The quadrupole moment Θ_zz of quartet BeAs from energy bounds alone

BeAs has a bond of 2.18 Å, with z pointing from Be to As. Ĥ is the Coulomb Hamiltonian of 7 electrons (30 more are frozen) in 8 orbitals: 8σ² 9σ² 4π² 10σ¹ of Hartree–Fock (ROHF) in cc-pVTZ, and the 3 virtual combinations closest to the ANO-RCC-MB space. Its rounded integrals define a finite-basis problem, not the continuum one. Energies are in mEh, with totals counted from E(ROHF) = −2248.836 Eh. The spin-averaged Fock levels are 8σ −716 (81% on As), 9σ −376 (78% on As), 4π −160 (92% on As), 10σ −115 (96% on Be), 5π 129 (92% on Be) and 11σ 322 (62% on Be). Percentages are uncertified weights of orbitals on atoms and, below, of vectors in excitations i → a of the ROHF determinant (only the largest are listed).

ψ is the lowest of 352 ⁴A₂ states (in C₂v), and A is the quadrupole moment Θ_zz, ½Σq(3z² − r²) over all charges q, about the centre of nuclear charge (in ea₀²). Operators are projected on these states. Enclose ⟨A⟩ in ψ from the concavity of the lowest energy of Ĥ + λA, using a sharp floor under the second level and these trial states, found anew at each λ in fixed orbitals: configuration interaction truncated by excitation rank. Bounds are rounded outwards. Widths are taken from the printed bounds; other table entries, intermediate steps and diagnostics use unrounded values.

As exceptions, the worked example's bounds on ⟨A⟩, its δ, each λ* and ratios quoted in the text come from the printed numbers. The Ritz bound U is rounded up, and Temple's L down.

Shell by shell, ROHF gives 27.996 (nuclei and frozen electrons) − 2×0.508 (8σ) − 2×4.008 (9σ) + 2×1.018 (4π) − 24.564 (10σ) ≈ −3.56. A's spectrum lies between A₋ = −75.7 and A₊ = 24.2. With ψ as a trial state, the lowest ⁴A₂ level of Ĥ + λ(A + 3.6) obeys E₀(λ) ≤ E₀(0) + λ(⟨A⟩ + 3.6). So ⟨A⟩ is enclosed by a Ritz bound U ≥ E₀(0) and Temple's L = E − σ²/(β − E) ≤ E₀(±λ), where E and σ are a trial state's mean energy and spread. β is the second level (at λ = 0, 63% 9σ → 10σ) rounded down, and is proved by an untimed Cholesky factorization after lifting the lowest state. λ is in mEh per ea₀².

CISDT (220 functions) has U = −25.841. At λ = 2, L = −27.5675 − 12.517²/(101 + 27.5675) ≈ −28.787, so ⟨A⟩ ≥ −3.6 + (−28.787 + 25.841)/2 ≈ −5.1. At λ = −2, L = −26.3633 − 10.902²/(129 + 26.3633) ≈ −27.129, so ⟨A⟩ ≤ −3.6 + (−25.841 + 27.129)/2 ≈ −2.9.
λ | E | σ | β | L | ⟨A⟩
−10 | −56.020 | 13.5 | 11 | −58.753 | ≤ −0.3
−5 | −31.735 | 10.7 | 95 | −32.633 | ≤ −2.2
−2 | −26.363 | 10.9 | 129 | −27.129 | ≤ −2.9
−1 | −25.817 | 11.2 | 125 | −26.646 | ≤ −2.7
−0.5 | −25.759 | 11.4 | 122 | −26.632 | ≤ −2.0
0 | −25.842 | 11.5 | 119 | −26.763 | –
0.5 | −26.064 | 11.8 | 115 | −27.045 | ≥ −6.1
1 | −26.425 | 12.0 | 111 | −27.472 | ≥ −5.3
2 | −27.568 | 12.5 | 101 | −28.787 | ≥ −5.1
5 | −34.657 | 14.6 | 65 | −36.801 | ≥ −5.8
10 | −67.213 | 20.0 | −8 | −73.939 | ≥ −8.5

Summed over excited states, the uncertified curvature −E₀″(0) is χ = 2×2.64²/222 (40% 9σ 10σ → 4π 5π) + 2×8.00²/332 (56% 10σ → 11σ) + 2×2.75²/415 (59% 8σ → 10σ) + 2×2.08²/447 (45% 9σ → 11σ) + … ≈ 0.559. If the uncertainty δ = U − L(0) = 0.922 and χ stayed constant, ±λ would give a width of 2δ/λ + χλ, which is least, 2.0, at λ* = √(1.844/0.559) ≈ 1.8. Of the actual 2.2, rounding aside, about 53% comes from curvature, 43% from the errors of L and the rest from the error of U.

For each trial space, trying round λ in a range set by λ*, the excitation gap and A's spread, and with the width in units of 0.347, the distance from ROHF's −3.564 to the uncertified true −3.911:
trial | dimension | ms each | δ | λ* | best λ tried | lower | upper | width
ROHF | 1 | <0.1 | 150 | 23 | ±5 | −66 | A₊ | 260
CIS | 14 | 0.3 | 130 | 22 | 20, −5 | −24 | A₊ | 140
CISD | 83 | 0.6 | 8.5 | 5.5 | ±5 | −7.6 | 0.6 | 24
CISDT | 220 | 3 | 0.92 | 1.8 | ±2 | −5.1 | −2.9 | 6.3
CISDTQ | 330 | 6 | 0.049 | 0.42 | ±0.5 | −4.16 | −3.67 | 1.4

From CISDT to CISDTQ, δ shrinks 19-fold and the width 4.5-fold. The ROHF value, −3.564, is first excluded by CISDTQ, and that proves that correlation in this space lowers ⟨A⟩ by 0.10 to 0.60 ea₀². ⟨A⟩ is negative, as CISDT is the first to prove. Of the uncertified shift, −0.347, changes of occupation (chiefly 8σ −0.012, 9σ −0.054, 10σ −0.010, 5π +0.053 and 11σ +0.027) supply −0.412. The other 0.065 is off-diagonal, A_pq times the density matrix, with its largest terms from 10σ–11σ (2×7.93×0.0487 ≈ 0.77), 9σ–10σ (2×3.21×(−0.0761) ≈ −0.49) and 4π–5π (4×2.29×(−0.0252) ≈ −0.23).

Varying Be–As, with new orbitals but λ kept near its best value above, CISDTQ gives:
Be–As | ROHF value | β − U | δ | λ | lower | upper
1.90 Å | −4.95 | 171 | 0.042 | ±0.5 | −5.29 | −4.93
2.18 Å | −3.56 | 145 | 0.049 | ±0.5 | −4.16 | −3.67
2.60 Å | −1.09 | 102 | 0.047 | ±0.2 | −2.44 | −1.72

So ⟨A⟩ rises at each step from 1.90 Å to 2.60 Å.